Three different atoms in a one-dimensional trap

Atoms A, B and C of masses 1, 1 and 6 move on a continuous line, each in a harmonic trap with ħ = ω = 1. Pairs repel by gδ(x − x′), with g(AB) = 1, g(AC) = 5 and g(BC) = 2. E is the second level of odd parity of the internal motion, without the centre of mass's ½.

Bounds are rounded outwards (lower ones down, upper ones up). Gaps come from the printed numbers.

In mass-scaled coordinates this is a plane oscillator, where a pair of reduced mass μ makes a δ line of strength γ = g√μ: 1√(1/2) = 0.70711 for AB, 5√(6/7) = 4.6291 for AC and 2√(6/7) = 1.8516 for BC. Each ordering fills a wedge of angle φ, with cos²φ = (1/2) × (6/7)/1² = 3/7 (49.11°) for BAC, cos²φ = (1/2) × (6/7)/1² = 3/7 (49.11°) for ABC and cos²φ = (6/7) × (6/7)/6² = 1/49 (81.79°) for ACB. Free levels are 2, 2, 4, 4, 4, 4, 6, 6, …, and hard cores on all three pairs give 1 + 180°/49.11° in BAC, so 2 ≤ E ≤ 4.666.

In the free states with (1, 0) and (0, 1) quanta along and across AB, √π V = 0.70711 × [[1, 0], [0, 0]] + 4.6291 × [[3/7, 0.4949], [0.4949, 4/7]] + 1.8516 × [[3/7, −0.4949], [−0.4949, 4/7]] ≈ [[3.485, 1.375], [1.375, 3.703]], with eigenvalues 2.215 and 4.973, so first order estimates 2 + 4.973/√π = 4.806, beyond even the hard-core value.

Weinstein weakens each line by letting it act on only n Hermite modes. With G their free resolvent, each negative eigenvalue of 1/γ + G(ε) is a level lifted above ε. Take ε = 3.01 and the mode x exp(−x²/2), which leaves 1.51 for the motion across. On one line G = Γ(−0.505)/2Γ(−0.005) = 0.0088. Between lines whose directions differ by θ, √π G = Σⱼ C(2j, j) 4⁻ʲ cos²ʲ⁻¹θ (cos²θ − 2j sin²θ)/(2j + 2 − ε):
AB and AC, θ = 49.11°: √(3/7) × [−1/1.01 − (5/14)/0.99 − (117/392)/2.99 − (135/784)/4.99 − 0.0892/6.99 + …], so the whole series gives G = −0.5562
AB and BC, θ = 49.11°: √(3/7) × [−1/1.01 − (5/14)/0.99 − (117/392)/2.99 − (135/784)/4.99 − 0.0892/6.99 + …], so G = −0.5562
AC and BC, θ = 180° − 81.79°: −√(1/49) × [−1/1.01 − (95/98)/0.99 − (573/19208)/2.99 − 0.000762/4.99 − 1.82×10⁻⁵/6.99 + …], so G = 0.1595.
On AB, AC and BC, 1/γ + G = [[1.4142 + 0.0088, −0.5562, −0.5562], [−0.5562, 0.2160 + 0.0088, 0.1595], [−0.5562, 0.1595, 0.5401 + 0.0088]], with eigenvalues −0.0022, 0.310 and 1.89. Of two free levels under 3.01, one can stay, so E ≥ 3.01. At 3.06, [[1.467, −0.547, −0.547], [−0.547, 0.268, 0.160], [−0.547, 0.160, 0.592]] lifts zero of two, too few.

Rayleigh–Ritz with polynomials in each wedge's polar coordinates gives upper bounds. Gaps are relative to the shift from 2, about 1.05.
n | trial functions | lower | upper | gap | time
1 | 6 | 3.01 | 3.36 | 33% | 0.10 s
2 | 18 | 3.0434 | 3.0491 | 0.54% | 0.13 s
4 | 60 | 3.04558 | 3.04587 | 0.028% | 0.14 s
8 | 126 | 3.045819 | 3.045858 | 0.0037% | 0.22 s
16 | 270 | 3.0458517 | 3.0458577 | 0.00057% | 0.34 s
32 | 432 | 3.04585670 | 3.04585770 | 9.5×10⁻⁵% | 1.1 s
So 3.04585670 ≤ E ≤ 3.04585770. Eight modes give 2.847 without AB (whose trial ⟨V⟩ is 0.279), 2.800 without AC (whose trial ⟨V⟩ is 0.176) and 3.030 without BC (whose trial ⟨V⟩ is 0.021).

The same methods enclose the other low levels of this symmetry.
level | free | bounds (lower at n = 8) | all cores hard
lowest | 2 | [2.746587, 2.746596] | 1 + 180°/81.79° ≈ 3.201 in ACB
third | 4 | [4.332387, 4.332389] | 1 + 180°/49.11° ≈ 4.665 in ABC
fourth | 4 | [4.683789, 4.683819] | 3 + 180°/81.79° ≈ 5.201 in ACB
fifth | 4 | [4.919035, 4.919066] | 1 + 360°/81.79° ≈ 5.402 in ACB
sixth | 4 | [4.98728, 4.98739] | 3 + 180°/49.11° ≈ 6.665 in BAC

Scaling all couplings:
g(AB), g(AC), g(BC) | lower at n = 16 | upper
0.1, 0.5, 0.2 | 2.2407091 | 2.2407092
0.5, 2.5, 1 | 2.7486048 | 2.7486070
2, 10, 4 | 3.427915 | 3.427926
10, 50, 20 | 4.2880682 | 4.2880732